Rydberg blockade on an 18-site patch of the square lattice, at detuning Δ = 3

18 atoms sit on a square grid of spacing 1 (dots are empty):
  1  2  3  4
  5  6  7  8
  .  9 10  .
 11 12 13 14
 15 16 17 18
A radius of 1.2 blockades 25 pairs. No such pair may be doubly excited. In units of half the Rabi frequency, H = −Σ σˣᵢ − Δk on the allowed configurations, where k counts excited atoms and Δ = 3. Bound the lowest energy E₀.

Bounds, including those on Hψ/ψ, ⟨k⟩ and the cliques' levels, are rounded outwards (lower ones down, upper ones up) unless marked ≈. Widths come from the printed bounds.

Keeping the blockade only inside the cliques {1,5}, {2,6}, {3,4}, {7,8}, {9,10}, {11,12}, {13,17}, {14,18}, {15,16} enlarges the space, which can only lower the energy. Each clique is then a superatom whose drive grows as √size, with lowest level −(3 + √(9 + 4×2))/2 > −3.562, so E₀ ≥ −9×3.562 = −32.058.

Off-diagonal elements are ≤ 0, so E₀ ≥ min Hψ/ψ for any ψ > 0 (Barta). The N(k) configurations with k excitations leave at most F(k) atoms free to be excited. Take ψ = 1.78ᵏ. Then Hψ/ψ (last column) is lowest for an excited set that leaves the most free:
k | N | such a set | its free atoms | F | −k/1.78 − 3k − 1.78F ≥
0 | 1 | {} | {1…18} | 18 | −32.04
1 | 18 | {1} | {3,4,6…18} | 15 | −30.27
2 | 128 | {2,5} | {4,7…18} | 13 | −30.27
3 | 466 | {1,3,8} | {6,9…18} | 11 | −30.27
4 | 944 | {1,3,6,8} | {10…18} | 9 | −30.27
5 | 1084 | {1,3,6,8,10} | {11,12,14…18} | 7 | −30.27
6 | 692 | {1,3,6,8,10,14} | {11,12,15,16,17} | 5 | −30.28
7 | 232 | {1,3,6,8,10,12,15} | {14,17,18} | 3 | −30.28
8 | 36 | {1,3,6,8,10,12,14,15} | {17} | 1 | −30.28
9 | 2 | {1,3,6,8,10,12,14,15,17} | {} | 0 | −32.06
So this ψ gives E₀ ≥ −32.06. From above, ψ = 5.2ᵏ weights the rows by N×27.04ᵏ, mostly k = 7 (8.6%), k = 8 (36.1%) and k = 9 (54.3%). The unrounded weights give ⟨k⟩ ≥ 8.4358, so E₀ ≤ −(3 + 2/5.2)⟨k⟩ ≤ −28.55.

Now let ψ be any function of k. Barta gives E₀ ≥ −30.61 if every ratio r(k) = ψ(k+1)/ψ(k) has F(k)r(k) ≤ 30.61 − 3k − k/r(k−1). Rounding each down:
  r(0) = 30.61/18 → 1.7
  r(1) = (30.61 − 3 − 1/1.7)/15 → 1.801
  r(2) = (30.61 − 6 − 2/1.801)/13 → 1.807
  r(3) = (30.61 − 9 − 3/1.807)/11 → 1.813
  r(4) = (30.61 − 12 − 4/1.813)/9 → 1.822
  r(5) = (30.61 − 15 − 5/1.822)/7 → 1.837
  r(6) = (30.61 − 18 − 6/1.837)/5 → 1.868
  r(7) = (30.61 − 21 − 7/1.868)/3 → 1.954
  r(8) = (30.61 − 24 − 8/1.954)/1 → 2.515
and finally 30.61 − 27 − 9/2.515 ≈ 0.031 ≥ 0. This is a tridiagonal eigenproblem with squared off-diagonals (k+1)F(k) = 18, 30, 39, 44, 45, 42, 35, 24, 9. Rayleigh's upper bound replaces F(k) by its mean (k+1)N(k+1)/N(k), giving 18, 2²×128/18 ≈ 28.4, 3²×466/128 ≈ 32.8, 4²×944/466 ≈ 32.4, 5²×1084/944 ≈ 28.7, 6²×692/1084 ≈ 23.0, 7²×232/692 ≈ 16.4, 8²×36/232 ≈ 9.93, 9²×2/36 ≈ 4.50.

Barta's and Rayleigh's bounds, each optimized separately, with parameters counted after symmetry and widths relative to the 2.7335 that driving provably gains below −27:
  ψ(k), from the two tridiagonal eigenvalues (9 parameters): [−30.6010, −28.5860], 74%
  a factor per excited atom (5 parameters): [−32.0540, −28.9257], 114%
  × a function of k (13 parameters, 0.1 s): [−30.6010, −28.9313], 61%
  × a factor per free atom (18 parameters, 0.4 s): [−29.8252, −29.5868], 8.7%
  × pair factors at distance 2 in the blockade graph (25 parameters, 0.3 s): [−29.8059, −29.6332], 6.3%
  eigenvector (all 3603 configurations): [−29.7336, −29.7335]

With 25 parameters, the ψ found by minimizing ⟨H⟩ has min Hψ/ψ ≈ −146.84, while Barta's best ψ has ⟨H⟩ ≈ −29.06.

Eigenvectors also give E₀ ≥ −27.6886 at Δ = 2.75 and −31.8037 at 3.25. By concavity in Δ, the ground state's ⟨k⟩ lies between 4(29.7335 − 27.6886) = 8.1796 and 4(31.8037 − 29.7335) = 8.2808. So a measurement finds one of the 2 maximum independent sets with probability ≥ ⟨k⟩ − 8 ≥ 0.1796 (numerically 0.45).